Lower bounds from spin-reflection positivity for an acyclic C₁₂H₁₄ non-Kekulé diradical in the Pariser–Parr–Pople model

The molecule is C₁₂H₁₄, with the SMILES [CH2]C=CC(=CC([CH2])=C)C(=C)C=C. Its 12 carbons, numbered in that order, have one π orbital each, and the 11 bonds are 1–2–…–7, 9–10, 11–12, 4–9, 6–8 and 9–11. The Hamiltonian is H = −t Σ hᵢⱼ + U Σ nᵢ↑nᵢ↓ + Σ Vᵢⱼ(nᵢ − 1)(nⱼ − 1), where hᵢⱼ = Σσ (c†ᵢσ cⱼσ + h.c.) hops along a bond. Here t = 2.4 eV and U = 11.13 eV. The geometry is idealized as flat, with bonds of 1.4 Å and 120° angles; 1–2–3–4, 2–3–4–5, 9–4–5–6, 3–4–9–11, 4–5–6–8 and 4–9–11–12 are trans. The last sum has each pair of atoms once. At r Å apart, Vᵢⱼ is the Mataga–Nishimoto form U/(1 + Ur/14.4) rounded to 0.01 eV, which at the shortest distances gives 5.35 eV at 1.40 Å, 3.87 eV at 2.425 Å and 3.52 eV at 2.80 Å.

E(M) is the lowest energy of this finite lattice model with 12 π electrons and Sᶻ = M, that is, with total spin at least M. We certify these energies and the spin gap.

Bounds are rounded outwards (lower ones down, upper ones up), unless marked ≈. Differences and percentages come from the printed numbers.

Atoms 1, 3, 5, 7, 8, 9 and 12 form one sublattice, against five in the other, and we start from half the difference, M = 1. Exchange particles and holes for the down spins, with a sign on one sublattice. A state becomes a 792×792 matrix W, indexed by the occupations a of seven up electrons and b of seven down holes. H acts as L(W) = TW + WT + D∘W, where T is the spinless hopping, ∘ multiplies entries, and D(a, b) = ½Σᵢⱼ Vᵢⱼ(aᵢ − bᵢ)(aⱼ − bⱼ) with Vᵢᵢ = 11.13 eV. Moving one electron from atom 1 to 2 costs D = 11.13 − 5.35 = 5.78 eV. The matrix V has no eigenvalue below 4.55 eV, so the cross term −a·Vb is minus a Gram matrix.

Replacing a Hermitian W by |W| can't raise that term and changes no other, so some lowest state has W₀ ⪰ 0 (Lieb). If W ≻ 0 and L(W) ⪰ eW, then E(1) tr(W₀W) = tr(W₀L(W)) ≥ e tr(W₀W). This matrix form of Barta's bound needs only 792×792 factorizations for 627,264 amplitudes. The Hückel levels are ±5.260, ±4.074, ±3.561, ±2.200, ±1.255 and 0 (twice) eV. W = 1 has L(W) = 2T, so the lowest seven give e ≈ 2×(−16.350) = −32.700 eV. The best determinant found gives −17.53873 eV and a converged Lanczos vector −19.64509 eV. Errors below are measured from the latter, as shares of the correlation energy between the two, 2.10636 eV.

The matrix exp(−βT) is a projected spin-density-wave state, and multiplying its entries by exp(−gD), a Jastrow factor, keeps it positive (β and g are in 1/eV). With tr W² = 1 and δ = 10⁻⁷ added to the diagonal, the largest e and the Rayleigh quotient bracket E(1) (a dash is below −100):

β | g = 0 | g = 0.02 | g = 0.05 | g = 0.07 | g = 0.1
0.15 | [−23.7, −13.9] | [−24.3, −13.1] | [−25.2, −11.7] | [−25.8, −10.8] | [−26.6, −9.5]
0.3 | [−68, −17.4] | [−27.6, −17.4] | [−21.8, −16.8] | [−22.4, −16.2] | [−23.4, −15.0]
0.4 | [–, −17.6] | [−59, −18.0] | [−21.5, −18.1] | [−21.2, −17.7] | [−22.3, −16.8]
0.7 | [–, −16.8] | [–, −17.8] | [−40, −18.80] | [−25.7, −19.02] | [−21.9, −18.78]
1.5 | [–, −15.8] | [–, −17.1] | [−70, −18.5] | [−51, −19.03] | [−38, −19.19]
3 | [–, −15.6] | [–, −16.9] | [–, −18.3] | [−81, −18.93] | [−63, −19.15]

The best lower bound here, at β = 0.4 and g = 0.07, errs by 74%, and the best upper bound, at β = 1.5 and g = 0.1, by 22%. The latter state's own lower bound is worse than that of W = 1. Lanczos vectors grown from W = 1 needn't be positive, so δ is tuned for their lower bounds.

steps | least eigenvalue of W | δ | E(1) ≥ | error | E(1) ≤ | error
4 | −0.03 | 0.1 | −25.46 | 276% | −15.907 | 177%
8 | −0.009 | 0.1 | −22.39 | 130% | −18.855 | 38%
12 | −0.02 | 0.3 | −27.13 | 355% | −19.460 | 8.8%
16 | −0.009 | 0.1 | −27.85 | 390% | −19.624 | 1.0%
24 | −5×10⁻⁴ | 0.003 | −24.89 | 249% | −19.64484 | 0.012%
32 | −2×10⁻⁵ | 3×10⁻⁴ | −21.55 | 90% | −19.64508 | 0.00047%

After 109 Lanczos steps, W's eigenvalues begin 0.837, 0.269, 0.225, 0.189 and 0.161, and six of the 792 are below 10⁻⁷. With δ = 10⁻¹⁰ it proves −19.64510 ≤ E(1) ≤ −19.64509 eV, in 9.2 s. Other sectors go the same way.

M | size of W | free electrons | E(M) ≥ | E(M) ≤ | E(M) − E(M − 1)
0 | 924 | −32.700 | −19.6451 | −19.6450 | –
1 | 792 | −32.700 | −19.6451 | −19.6450 | [−0.0001, 0.0001]
2 | 495 | −30.190 | −18.1451 | −18.1450 | [1.4999, 1.5001]
3 | 220 | −25.790 | −15.4729 | −15.4728 | [2.6721, 2.6723]
4 | 66 | −18.668 | −11.2519 | −11.2518 | [4.2209, 4.2211]
5 | 12 | −10.520 | −6.1969 | −6.1968 | [5.0549, 5.0551]
6 | 1 | 0.000 | 0.0000 | 0.0000 | [6.1968, 6.1969]

So E(1) belongs to a triplet, no state lies more than 0.0001 eV below it, and the lowest state of higher spin is 1.4999 to 1.5001 eV above it, against 2.510 eV for free electrons.